Delsarte–Yudin and Cohn–Woo three-point bounds for 23 particles on the sphere S¹⁴ with the logarithmic repulsion −ln r

N = 23 classical particles lie on the unit sphere in ℝ¹⁵, and r is the chord between two. The energy E sums −ln r over all 253 pairs, and E₀ is its minimum.

Bounds are rounded outwards (lower ones down, upper ones up). The percentages that pairs and triples leave or close come from the printed bounds.

With t = x·y = 1 − r²/2, a pair has f(t) = −½ ln(2 − 2t). The zonal polynomials of S¹⁴ are P₁ = t, P₂ = (15t² − 1)/14, P₃ = (17t³ − 3t)/14, P₄ = (323t⁴ − 102t² + 3)/224, … By the addition theorem, each structure factor S_k = 1 + (2/23) Σ_pairs P_k(t) is a sum of squares. For h = Σ c_k P_k,
E = 264.5 c₀ − 11.5 h(1) + Σ_pairs (f − h) + 11.5 Σ_(k≥1) c_k S_k,
so E₀ ≥ 264.5 c₀ − 11.5 h(1) if h ≤ f and c₁, c₂, … ≥ 0.

Where should h touch f? The uniform moments are ⟨t^j⟩ = 0, 1/15, 0, … If S₁ to S_m vanished, a particle's 22 partners would have Σ t^j = 23⟨t^j⟩ − 1 = −1, 8/15, −1, … up to j = m. Rule m, the Gauss or Radau quadrature for these sums, puts w partners at each root t of a polynomial. As f's derivatives are nonnegative, its Hermite interpolant there is an h ≤ f. Each has c_k ≥ 0, and proves E₀ ≥ 11.5 Σ w f. The last column is the rule's own 1 + Σ w P_(m+1)(t), which no real configuration can make negative. All entries are calculated from the unrounded t and w.
m | polynomial | t (w) | f(t) | lower bound | S_(m+1)
1 | 22t + 1 | −1/22 (22) | −0.3688 | −93.31 | −0.52
2 | (t + 1)(45t + 1) | −1 (0.52), −0.022 (21.48) | −0.6931, −0.3576 | −92.481 | 0.58
At m = 3, 15t² + 30t + 1 has a root outside (−1, 1). Rule 2 has S₄ = 1.8, S₅ = 0.45, S₆ = 1.4, S₇ = 0.49, S₈ = 1.5, and nothing negative up to k = 14, so by duality those degrees add nothing.

For an explicit h of degree 2, round the nodes to −1, 0, 0 (doubled where h is tangent). Calculated unrounded and shown to 5 decimals, f's divided differences are
order 0: −0.69315, −0.34657, −0.34657
order 1: 0.34657, 0.5
order 2: 0.15343
h = −0.69315 + 0.34657(t + 1) + 0.15343(t + 1)t
= −0.34657 + 0.5t + 0.15343t²
= −0.33635 + 0.5 P₁ + 0.1432 P₂.
Here f − h = (t + 1)t² f⁽³⁾(ξ)/6 ≥ 0, h(1) = 0.30685 and E₀ ≥ −92.50.

Could real particles follow rule 2? Call its shells A, B. The polynomials ℓ_a = Σ ℓ_ak P_k that are 1 on shell a and 0 on the others are −0.0227 − 1.0227 P₁, 1.0227 + 1.0227 P₁. Sums of their products would be uniform averages, so a pair in shell c, at t, would carry 23 Σ ℓ_ak ℓ_bk P_k(t)/n_k − ℓ_a(1)δ_bc − ℓ_b(1)δ_ac triangles with the other sides a and b, where n_k = 1, 15 counts harmonics. The table uses the unrounded t and ℓ.
ab on c | Gram determinant | count
AA on A | −4 | 0.499
AB on A | −1.045 | −0.976
BB on A | −0.002 | 22.454
AA on B | −1.045 | −0.024
AB on B | −0.002 | 0.546
BB on B | 0.998 | 19.931
The count is negative for AB on A and AA on B. The count is positive, although a negative determinant forbids the triangle, for AA on A, BB on A and AB on B.

For three distinct particles x, y, z let u = x·y, v = x·z, p = y·z − uv and q = (1 − u²)(1 − v²). The zonal polynomials of the azimuths about x become Q₀ = 1, Q₁ = p, Q₂ = (14p² − q)/13, Q₃ = (16p³ − 3pq)/13, Q₄ = (96p⁴ − 32p²q + q²)/65, Q₅ = (24p⁵ − 12p³q + pq²)/13, … Averaged over triples, M_k[i, j] = 21⟨u^i v^j Q_k⟩ + ⟨u^(i+j) (1 − u²)^k⟩ is positive semidefinite, by the same addition theorem, and the Gram determinant requires q ≥ p². A semidefinite program adds this up to total degree D, and interval arithmetic verifies its bound.
D | moments | nearest shells t (w) with w > 0.06, uncertified | lower bound | seconds
4 | 10 | −1 (0.5), −0.03 (20.8), 0.09 (0.7) | −92.452 | 0.2
6 | 22 | −0.92 (0.6), −0.05 (8.6), −0.002 (12.8) | −92.411 | 0.6
8 | 40 | −1 (0.3), −0.96 (0.2), −0.24 (1.9), −0.004 (19.6) | −92.3634 | 0.8
10 | 66 | −1 (0.4), −0.2 (2.8), 0 (18.8) | −92.3630 | 1.7
12 | 101 | −1 (0.4), −0.2 (2.8), 0 (18.8) | no gain | 3.4
14 | 146 | −1 (0.4), −0.2 (2.8), 0 (18.8) | no gain | 4.5

The best of 1000 numerical descents has, numerically, 2 kinds of site (21 + 2). Its pairs lie at t = −1 (×1), −1/2 (×21), 0 (×231), where f = −0.6931, −0.5493, −0.3466. Its verified energy gives −92.3630 ≤ E₀ ≤ −92.2870. Random positions average −83.004, so the correlation energy (the amount that the upper bound saves) is 9.283. Pairs alone leave 2.1% of the correlation energy. Triples close 14.9% of that at D = 4, 36.1% at D = 6, 60.6% at D = 8, 60.8% at D = 10, 60.8% at D = 12 and 60.8% at D = 14, leaving 0.82%.

At D = 8 the gain over pairs (uncertified) falls to 19% without M₁ and 10% without M₂. It stays above 95% without any one of q ≥ p², M₀, M₃ and M₄. At D = 12, S₁ to S₄ are 0, 0.026, 0.65, 1.7 in the relaxed optimum (where 0 means under 10⁻⁴) and 0, 0.011, 0.83, 1.3 in the trial. On the trial, the certificate's slack comes from M₂ (43%), penalized triangles (29%), pairs off the contacts (26%) and smaller terms (2%). No pair's slack can exceed the gap, so interval bounds on it show that a ground state has every r ≥ 0.23.